The lowest level of charges 3 and 1 in a plane at R = 0.34, by local energies

In atomic units and in the 2D continuum, one electron has h = −∇²/2 − 3/r₁ − 1/r₂, with the two centres fixed 0.34 apart. Bound its lowest energy E.

Final and intermediate bounds are rounded outwards (lower ones down, upper ones up), with their coefficients and those of P rounded in the safe direction. Gaps come from the printed bounds.

1. The united atom. Giving the centres 3/4 and 1/4 of the kinetic energy makes h an average of two atoms of charge 4, whose lowest level here has n = 1/2: E ≥ −4²/(1/2) = −32.

2. Separation. Put ξ = (r₁ + r₂)/0.34, η = (r₂ − r₁)/0.34, x = (1 − η)/2 and ψ = (ξ + c)^σ·e^(βη − pξ)P(x), with σ = 1.36/(2p) − 1/2. Then hψ/ψ + 2p²/0.34² = (GP/P − f)/(2r₁r₂), where y = 1/(ξ + c),
f = σ[2pc + σ − 2(p(c² − 1) + c(σ − 1/2))y + (σ − 1)(c² − 1)y²] and GP = x(1 − x)(4(p² − β²)P + 4βP′ − P″) + (1 − 2x)((β − 0.68)P − (1/2)P′).
By Barta's inequality, P > 0 and GP ≥ P·max f prove that h is at least −2p²/R², with R the distance between the centres. P comes from the power series, and a polynomial is nonnegative on [0, 1] if its coefficients' running sums are.
At p = 1.132, σ = 1.36/2.264 − 1/2 ≈ 0.10071, and c = 1.1 gives f ≤ 0.2610 + 0.0406y − 0.0190y² ≤ 0.2761 for 0 < y ≤ 1/2.1.
With β = 0.6, P = 1 − 0.7122x + 0.5592x² has GP − 0.2761P = 0.00023042x + 0.0065081888x² + 2.0913058944x³ − 2.0610412032x⁴, with running sums 0, 0.00023042, 0.0067386088, 2.0980445032, 0.0370033.
So E ≥ −2·1.132²/0.34² ≥ −22.1700.
At p = 1.115, σ = 1.36/2.23 − 1/2 ≈ 0.10987, and c = 1.1 gives f ≤ 0.2816 + 0.0429y − 0.0205y² ≤ 0.2974 for 0 < y ≤ 1/2.1.
With β = 0.5, P = 1 − 0.955x + 0.641x² − 0.184x³ + 0.095x⁴ has GP − 0.2974P = 0.0001 + 0.000817x + 0.0011671x² + 0.00535x³ − 0.0052355x⁴ + 0.3826391x⁵ − 0.3774255x⁶, with running sums 0.0001, 0.000917, 0.0020841, 0.0074341, 0.0021986, 0.3848377, 0.0074122.
So E ≥ −2·1.115²/0.34² ≥ −21.5091.
At p = 1.113, σ = 1.36/2.226 − 1/2 ≈ 0.11096, and c = 1.14 gives f ≤ 0.29390 + 0.02443y − 0.02955y² ≤ 0.29895 for 0 < y ≤ 1/2.14.
With β = 0.5, P = 1 − 0.9579x + 0.6333x² − 0.188x³ + 0.0899x⁴ − 0.0033x⁵ + 0.009x⁶ has GP − 0.29895P = 0.000262205x + 0.0003936646x² − 0.0004524688x³ + 0.0008084762x⁴ + 0.0013601554x⁵ + 0.0908883668x⁶ − 0.0561125652x⁷ − 0.035595684x⁸, with running sums 0, 0.000262205, 0.0006558696, 0.0002034008, 0.001011877, 0.0023720324, 0.0932603992, 0.037147834, 0.00155215.
So E ≥ −2·1.113²/0.34² ≥ −21.4320.

3. The reverse inequality. If GP ≤ fP everywhere, ψ is a trial state with energy at most −2p²/0.34². With c = 1.14, p = 1.1092 gives f ≥ 0.298693 + 0.024601y − 0.030042y² ≥ 0.29869.
With β = 0.5, P = 1 − 0.9573x + 0.6226x² − 0.1896x³ + 0.084x⁴ − 0.0062x⁵ + 0.0066x⁶ + 0.0004x⁷ has GP − 0.29869P = −0.00004 − 0.000151503x − 0.000418065488x² − 0.000244781056x³ − 0.000244650432x⁴ − 0.000724835984x⁵ + 0.001507515888x⁶ − 0.001622854432x⁷ − 0.029768051072x⁸ − 0.001568519424x⁹, with running sums −0.00004, −0.000191503, −0.000609568488, −0.000854349544, −0.001098999976, −0.00182383596, −0.000316320072, −0.001939174504, −0.031707225576, −0.033275745.
So E ≤ −2·1.1092²/0.34² ≤ −21.2858.

Result: −21.4320 ≤ E ≤ −21.2858. Relative to the trial state's total binding, 21.2858, the gaps are 50.3% (united atom), 4.2% (P of degree 2), 1.0% (P of degree 4) and 0.69% (P of degree 6). Numerical separation gives −21.4138 (uncertified), 0.0182 above the lower bound and 0.128 below the upper. At p = 1.113, the best functions of ξ and η would have max f ≈ 0.298873 and min GP/P ≈ 0.299850 (uncertified), where the proof has 0.29895 for both.
With the centres' own energy 3/0.34, the total lies between −12.6085 and −12.4622, at least 5.3915 above the separated limit −18.

Second case. One electron has h = −∇²/2 − 3/r₁ − 1/r₂, with the two centres fixed 0.51 apart.

1. The united atom. As in the last case.

2. Separation. Put ξ = (r₁ + r₂)/0.51, η = (r₂ − r₁)/0.51, x = (1 − η)/2 and ψ = (ξ + c)^σ·e^(βη − pξ)P(x), with σ = 2.04/(2p) − 1/2. Then hψ/ψ + 2p²/0.51² = (GP/P − f)/(2r₁r₂), where y = 1/(ξ + c),
f = σ[2pc + σ − 2(p(c² − 1) + c(σ − 1/2))y + (σ − 1)(c² − 1)y²] and GP = x(1 − x)(4(p² − β²)P + 4βP′ − P″) + (1 − 2x)((β − 1.02)P − (1/2)P′).
At p = 1.66, σ = 2.04/3.32 − 1/2 ≈ 0.11446, and c = 1 gives f ≤ 0.394 + 0.089y ≤ 0.439 for 0 < y ≤ 1/2.
With β = 1, P = 1 − 0.92x + 0.96x² has GP − 0.439P = 0.001 + 0.00468x + 1.239552x² + 5.560512x³ − 6.741504x⁴, with running sums 0.001, 0.00568, 1.245232, 6.805744, 0.06424.
So E ≥ −2·1.66²/0.51² ≥ −21.1888.
At p = 1.624, σ = 2.04/3.248 − 1/2 ≈ 0.12808, and c = 1.1 gives f ≤ 0.4741 + 0.0175y − 0.0234y² ≤ 0.4774 for 0 < y ≤ 1/2.1.
With β = 1, P = 1 − 0.995x + 0.703x² − 0.139x³ + 0.191x⁴ has GP − 0.4774P = 0.0001 + 0.000417x + 0.00276732x² + 0.001316392x³ + 2.164754232x⁴ − 0.88702368x⁵ − 1.250955264x⁶, with running sums 0.0001, 0.000517, 0.00328432, 0.004600712, 2.169354944, 1.282331264, 0.031376.
So E ≥ −2·1.624²/0.51² ≥ −20.2798.
At p = 1.6188, σ = 2.04/3.2376 − 1/2 ≈ 0.13010, and c = 1.096 gives f ≤ 0.47857 + 0.02074y − 0.02277y² ≤ 0.48330 for 0 < y ≤ 1/2.096.
With β = 1.1, P = 1 − 0.8066x + 0.4839x² − 0.0689x³ + 0.1031x⁴ + 0.0544x⁵ + 0.0507x⁶ has GP − 0.48330P = 0.00001554x + 0.000674807184x² + 0.00013374728x³ + 0.000156451472x⁴ + 0.00113772672x⁵ + 1.662960671888x⁶ − 1.367467598912x⁷ − 0.286052125632x⁸, with running sums 0, 0.00001554, 0.000690347184, 0.000824094464, 0.000980545936, 0.002118272656, 1.665078944544, 0.297611345632, 0.01155922.
So E ≥ −2·1.6188²/0.51² ≥ −20.1501.

3. The reverse inequality. If GP ≤ fP everywhere, ψ is a trial state with energy at most −2p²/0.51². With c = 1.096, p = 1.614 gives f ≥ 0.484312 + 0.020745y − 0.023051y² ≥ 0.48431.
With β = 1.1, P = 1 − 0.8086x + 0.4602x² − 0.0933x³ + 0.0659x⁴ + 0.0154x⁵ + 0.0132x⁶ + 0.0043x⁷ has GP − 0.48431P = −0.00001 − 0.000130934x − 0.0004965244x² + 0.0003538222x³ − 0.000937173x⁴ − 0.0000769212x⁵ − 0.000360084x⁶ − 0.0214664978x⁷ − 0.1827898576x⁸ − 0.0239939312x⁹, with running sums −0.00001, −0.000140934, −0.0006374584, −0.0002836362, −0.0012208092, −0.0012977304, −0.0016578144, −0.0231243122, −0.2059141698, −0.229908101.
So E ≤ −2·1.614²/0.51² ≤ −20.0307.

Result: −20.1501 ≤ E ≤ −20.0307. Relative to the trial state's total binding, 20.0307, the gaps are 59.8% (united atom), 5.8% (P of degree 2), 1.2% (P of degree 4) and 0.60% (P of degree 6). Numerical separation gives −20.1133 (uncertified). At p = 1.6188, the best functions of ξ and η would have max f ≈ 0.483251 and min GP/P ≈ 0.486319 (uncertified), where the proof has 0.48330 for both.
With the centres' own energy 3/0.51, the total lies between −14.2678 and −14.1483, at least 3.7322 above the separated limit −18.